The anatomy of a DQG certificate for H₂AlBH, (7e, 9o)

The model geometry is planar C2v, with these bond lengths in Å: Al–B 2.04; B–H1 1.20; Al–H2, Al–H3 1.59. Angles: Al–B–H1 180°, H2–Al–B 119°. H is the Coulomb Hamiltonian of 7 electrons in the 9 natural orbitals of a ²B₁ CASSCF/cc-pVDZ solution, with 7 inner orbitals (5 a₁, 1 b₁, 1 b₂) kept full. This finite model is defined by its integrals in double precision, and its lower bounds say nothing about the continuum.

Orbitals (C2v labels; main atomic weights; outer means beyond the valence shells):
1 (a₁): σ(Al–H); H2/H3 1s 52%, Al 3s 27%
2 (b₂): σ(Al–H); H2/H3 1s 60%, Al 3p 39%
3 (a₁): σ(B–H1); H1 1s 47%, B 2p 32%
4 (b₁): π(Al–B); B 2p 79%, Al 3p 19%
5 (a₁): σ*(Al–H); H2/H3 1s 41%, Al 3s 40%
6 (b₂): σ*(Al–H); Al 3p 50%, H2/H3 1s 36%
7 (a₁): σ*(B–H1); H1 1s 48%, B 2p 24%
8 (b₂): partly outer
9 (b₁): π*(Al–B); Al 3p 55%, B 2p 10%, non-valence 35%

The determinant Φ with occupations |222100000⟩ and unpaired spins up lies at −268.2459 hartree. E is H's lowest doublet eigenvalue, in millihartree (mEh) from there, and −E will be called the correlation energy. Which spin and symmetry blocks of the D, Q and G conditions carry the lower bound, and which squares hold its slack?

Energy bounds are rounded outwards (lower ones down, upper ones up). The gaps and percentages that follow come from the printed numbers, except the channels' shares in Φ and Ψ, which are rounded to add up to 100%.

⟨H⟩ is linear in the one- and two-electron density matrices (the moments), so its minimum under conditions that every state obeys is a lower bound, here certified in interval arithmetic. The minimizing moments are called the optimum. With annihilators a, occupations n = a†a and their total N, ⟨B†B⟩ ≥ 0 for any linear combination B of monomials aa (D), a†a† (Q) or a†a (G). For aaa (T1) or a†aa (T2), the three-electron terms cancel in ⟨B†B + BB†⟩ ≥ 0. T2′ is ⟨B†B + CC†⟩ ≥ 0, where C is of type a†aa and B adds single annihilators to it. The moments are averaged over the doublet (Φ's and Ψ's below, too), and obey the sum rules ⟨S²⟩ = 3/4 and ⟨X(N − 7)⟩ = 0 for X = 1 or a†a. So the 7 electrons form 15/2 singlet and 27/2 triplet pairs, and the 11 holes 35/2 and 75/2. The singlet operators are P(p,q) = (a_p↑a_q↓ + a_q↑a_p↓)/√2, P(p,p) = a_p↑a_p↓ and C(p,q) = (a†_p↑a_q↑ + a†_p↓a_q↓)/√2, and the triplets are represented by R(p,q) = a_p↑a_q↑ and M(p,q) = a†_p↑a_q↓. Each condition thus splits into a singlet and a triplet channel, which are matrices with a row for each operator.

Full CI (1,496 ²B₁ functions) gives a state Ψ with the leading weights |222100000⟩ 0.962, |112111000⟩ 0.0090, |220100200⟩ 0.0065, |202120000⟩ 0.0049, |220100020⟩ 0.0038, |022120000⟩ 0.0029 and occupations 1.978, 1.974, 1.974, 1.000, 0.028, 0.017, 0.017, 0.009, 0.004. Ψ proves E ≤ −52.2067 and is numerically exact, so a lower bound's gap to that is its own slack. DQG gives E ≥ −57.57 in 0.4 s, a gap of 5.3633 mEh, or 10% of the correlation energy.

The multipliers found write H − L = Σ w B†B, with L the bound and w ≥ 0 in mEh, up to the sum rules and the spin average. So in Φ the squares add up to −L = 57.57 mEh. These are the largest, with the leading terms of each normalized B (all such details are uncertified).
block | terms of B that annihilate Φ | its other terms | w | ⟨B†B⟩ in Φ | product
G triplet A₁ | 0.88 M(3,7) − 0.32 M(8,8) + 0.20 M(1,7) + … | −0.08 M(7,3) + 0.05 M(4,4) + 0.02 M(5,3) − 0.01 M(9,4) + … | 976 | 0.0082 | 8.00
Q singlet A₁ | 0.70 P†(2,2) + 0.68 P†(1,1) − 0.18 P†(1,3) + … | 0.10 P†(5,5) + 0.06 P†(9,9) + 0.06 P†(6,6) + 0.02 P†(5,7) + … | 384 | 0.017 | 6.53
G triplet A₁ | 0.69 M(2,6) − 0.55 M(1,5) − 0.30 M(2,2) + … | 0.07 M(5,1) − 0.07 M(6,2) + 0.02 M(9,4) + 0.02 M(4,4) − 0.02 M(5,3) + … | 512 | 0.0099 | 5.07
G triplet B₂ | 0.62 M(1,6) − 0.59 M(2,5) − 0.33 M(1,2) + … | 0.08 M(5,2) − 0.05 M(6,1) + … | 488 | 0.0085 | 4.15
That is 41% of the sum.

In Ψ they add up to the gap, and the bound would be exact if every B annihilated Ψ. These are the largest there.
block | terms of B that annihilate Φ | its other terms | w | ⟨B†B⟩ in Ψ | product
G singlet B₁ | 0.72 C(3,4) + 0.52 C(7,9) + 0.30 C(1,4) + … | 0.08 C(5,4) − 0.07 C(7,4) + 0.03 C(4,1) + 0.02 C(4,3) − 0.01 C(9,3) | 70.3 | 0.0064 | 0.450
G triplet A₁ | 0.88 M(3,7) − 0.32 M(8,8) + 0.20 M(1,7) + … | −0.08 M(7,3) + 0.05 M(4,4) + 0.02 M(5,3) − 0.01 M(9,4) + … | 976 | 0.00040 | 0.390
G singlet A₁ | 0.92 C(3,7) + 0.20 C(2,6) − 0.14 C(1,5) + … | −0.19 C(4,4) + 0.09 C(7,3) + 0.06 C(3,3) + 0.06 C(9,4) − 0.03 C(5,1) + … | 336 | 0.0010 | 0.336
G singlet B₂ | 0.50 C(2,5) + 0.45 C(5,6) − 0.45 C(1,2) + … | 0.05 C(5,2) − 0.03 C(6,1) + 0.01 C(6,3) − 0.01 C(8,3) + … | 446 | 0.00063 | 0.281
That is 27% of the sum.

Each channel's share of those two sums, over all its squares before rounding, and the bound without it:
channel | rows | in Φ | in Ψ | E ≥ without it | factor on the gap
D singlet | 45 | 20% | 17% | −65.39 | ×2.46
D triplet | 36 | < 1% | 11% | −58.41 | ×1.16
Q singlet | 45 | 23% | 6% | −59.59 | ×1.38
Q triplet | 36 | < 1% | < 1% | −57.57 | ×1.00
G singlet | 81 | 22% | 42% | −223.2 | ×31.9
G triplet | 81 | 35% | 24% | −67.38 | ×2.83

Without the G singlet, the optimum violates G, for example on orbitals 1 [σ(Al–H)] and 3 [σ(B–H1)]. For B = a†₁↑a₃↑, B†B = (1−n₁↑)n₃↑ = n₃↑ − n₁↑n₃↑ has the mean 0.011 in Ψ, but −0.071 in that optimum.

Without the G triplet, the optimum violates G, for example on orbital 3 [σ(B–H1)]. For B = a†₃↑a₃↓, B†B = (1−n₃↑)n₃↓ = n₃↓ − n₃↑n₃↓ has the mean 0.001 in Ψ, but −0.009 in that optimum.

Without the D singlet, the optimum violates D, for example on orbitals 4 [π(Al–B)] and 8 [partly outer]. Take B₁ = a₄↓a₄↑ and B₂ = a₈↓a₈↑.
rounded mean of | Ψ | optimum
B₁†B₁ = n₄↑n₄↓ | 0.000 | 0.008
B₂†B₂ = n₈↑n₈↓ | 0.004 | −0.001
B₁†B₂ = a†₄↑a†₄↓a₈↓a₈↑ | 0.000 | −0.042
The last column's −0.001 for B₂ is already impossible, and the cross term makes it worse. For B = B₁ + B₂, ⟨B†B⟩ = 0.008 − 0.001 − 2×0.042 = −0.077, against 0.004 in Ψ.

Without the Q singlet, the optimum violates Q, for example on orbitals 3 [σ(B–H1)] and 4 [π(Al–B)]. Take B₁ = a†₃↑a†₃↓ and B₂ = a†₄↑a†₄↓.
rounded mean of | Ψ | optimum
B₁†B₁ = (1−n₃↑)(1−n₃↓) = 1 − n₃↑ − n₃↓ + n₃↑n₃↓ | 0.012 | 0.012
B₂†B₂ = (1−n₄↑)(1−n₄↓) = 1 − n₄↑ − n₄↓ + n₄↑n₄↓ | 0.000 | 0.007
B₁†B₂ = a₃↓a₃↑a†₄↑a†₄↓ = a†₄↑a†₄↓a₃↓a₃↑ | 0.000 | −0.037
In the last column the cross term's size exceeds the Cauchy–Schwarz limit √(0.012×0.007) = 0.009. For B = B₁ + B₂, ⟨B†B⟩ = 0.012 + 0.007 − 2×0.037 = −0.055, against 0.012 in Ψ.

Without the D triplet, the optimum violates D, for example on orbitals 1, 2 [σ(Al–H)] and 5, 6 [σ*(Al–H)]. Take B₁ = a₅↑a₁↑ and B₂ = a₆↑a₂↑.
rounded mean of | Ψ | optimum
B₁†B₁ = n₁↑n₅↑ | 0.0082 | 0.0064
B₂†B₂ = n₂↑n₆↑ | 0.0037 | 0.0009
B₁†B₂ = a†₁↑a†₅↑a₆↑a₂↑ | 0.0050 | 0.0048
In the last column the cross term's size exceeds the Cauchy–Schwarz limit √(0.0064×0.0009) = 0.0024. For B = B₁ − B₂, ⟨B†B⟩ = 0.0064 + 0.0009 − 2×0.0048 = −0.0023, against 0.0019 in Ψ.

Dropping a single symmetry block of G gives these lower bounds, and factors on the gap.
symmetry | rows | singlet | triplet
A₁ | 29 | −219.0 (×31.1) | −66.09 (×2.59)
A₂ | 12 | −57.59 (×1.00) | −57.57 (×1.00)
B₁ | 16 | −58.31 (×1.14) | −57.65 (×1.01)
B₂ | 24 | −60.15 (×1.48) | −59.02 (×1.27)

Adding three-index channels to DQG, one at a time:
added | rows | E ≥ | gap closed | seconds
T1 doublet | 240 | −54.77 | 52% | 0.6
T1 quartet | 84 | −57.07 | 9.3% | 0.4
T2′ doublet | 738 | −52.2554 | 99.1% | 3.2
T2′ quartet | 324 | −54.24 | 62% | 0.7
all four | 1386 | −52.2509 | 99.2% | 4.4